A conformal image of the disc, of degree 6

The region is the image of |z| < 1 under f = z + z²/2 + z³/4 + z⁴/16 + z⁵/20 + z⁶/24. Bound the lowest eigenvalue λ of the continuum −∇² with a hard wall.

Bounds are rounded outwards (lower ones down, upper ones up). Gaps and percentages come from the printed bounds.

Here f′ = 1 + z + 3z²/4 + z³/4 + z⁴/4 + z⁵/4. As (1 − z)f′ = 1 − z²/4 − z³/2 − z⁶/4 has a positive real part, f is close-to-convex and so one-to-one (Kaplan). Pulled back to the disc, with z = r exp(iθ), the problem is −∇²ψ = λ|f′|²ψ. The area is π(1 + 1/2 + 3/16 + 1/64 + 1/80 + 1/96) ≤ 1.72605π, so with j = 2.4048255…, Faber–Krahn gives λ ≥ j²/1.72605 ≥ 3.350. The trial state 1 − r² gives λ ≤ 1/(1/6 + 1/24 + 3/320 + 1/1920 + 1/3360 + 1/5376) ≤ 4.573. The torsion function solves −∇²w₁ = |f′|² term by term:

source | term of w₁ | ∫source×w₁/π
1 | (1 − r²)/4 | 121/672
r² | (1 − r⁴)/16 | 0.062691
9r⁴/16 | (1 − r⁶)/64 | 0.018103
r⁶/16 | (1 − r⁸)/1024 | 0.001229
r⁸/16 | (1 − r¹⁰)/1600 | 0.000830
r¹⁰/16 | (1 − r¹²)/2304 | 0.000598
2r × cos θ | (r − r³)/4 × cos θ | 0.060528
3r³/2 × cos θ | (r − r⁵)/16 × cos θ | 0.023238
3r⁵/8 × cos θ | (r − r⁷)/128 × cos θ | 0.003541
r⁷/8 × cos θ | (r − r⁹)/640 × cos θ | 0.000796
r⁹/8 × cos θ | (r − r¹¹)/960 × cos θ | 0.000573
3r²/2 × cos 2θ | (r² − r⁴)/8 × cos 2θ | 0.010342
r⁴/2 × cos 2θ | (r² − r⁶)/64 × cos 2θ | 0.002096
3r⁶/8 × cos 2θ | (r² − r⁸)/160 × cos 2θ | 0.001058
r⁸/8 × cos 2θ | (r² − r¹⁰)/768 × cos 2θ | 0.000254
r³/2 × cos 3θ | (r³ − r⁵)/32 × cos 3θ | 0.000791
r⁵/2 × cos 3θ | (r³ − r⁷)/80 × cos 3θ | 0.000537
3r⁷/8 × cos 3θ | (r³ − r⁹)/192 × cos 3θ | 0.000291
r⁴/2 × cos 4θ | (r⁴ − r⁶)/40 × cos 4θ | 1/2800
r⁶/2 × cos 4θ | (r⁴ − r⁸)/96 × cos 4θ | 0.000257
r⁵/2 × cos 5θ | (r⁵ − r⁷)/48 × cos 5θ | 1/8064

The last column adds up to m₁ ≤ 0.36830. The disc with the same torsional rigidity πm₁ has a lower level (Kohler-Jobin), so λ ≥ j²/√(8m₁) ≥ 3.3691. Iterate −∇²wₙ₊₁ = |f′|²wₙ exactly, with mₙ = ∫|f′|²wₙ/π and m₀ = area/π. Then wₙ has the energy m₂ₙ₋₁/m₂ₙ, an upper bound, and the variance m₂ₙ₋₂/m₂ₙ − (m₂ₙ₋₁/m₂ₙ)². From below, Payne–Rayner's (∫ψ)² ≥ (4π/λ)∫ψ² gives λ²ⁿ⁺¹ ≥ 4/m₂ₙ, and Temple can use λ₂ ≥ 6.7, twice Faber–Krahn's bound (Krahn–Szegő).

n | m₂ₙ₋₁ | m₂ₙ | variance | Payne–Rayner | Temple | upper | Temple's gap/upper | time so far
1 | 0.36829342 | 0.10513080 | 4.146 | 3.3633 | 2.206 | 3.504 | 37% | 4 ms
2 | 0.030960840 | 0.0091638425 | 0.057 | 3.3728 | 3.361 | 3.379 | 0.53% | 20 ms
3 | 0.0027147766 | 0.00080438434 | 0.00192 | 3.3735 | 3.37439 | 3.374975 | 0.017% | 70 ms

The best mixtures of the first two, three and four iterates put λ in [3.3672, 3.3755], [3.374822, 3.374843] and [3.374841, 3.374842]. Against the last upper bound, Faber–Krahn is 0.74% too low, and Kohler-Jobin 0.17%.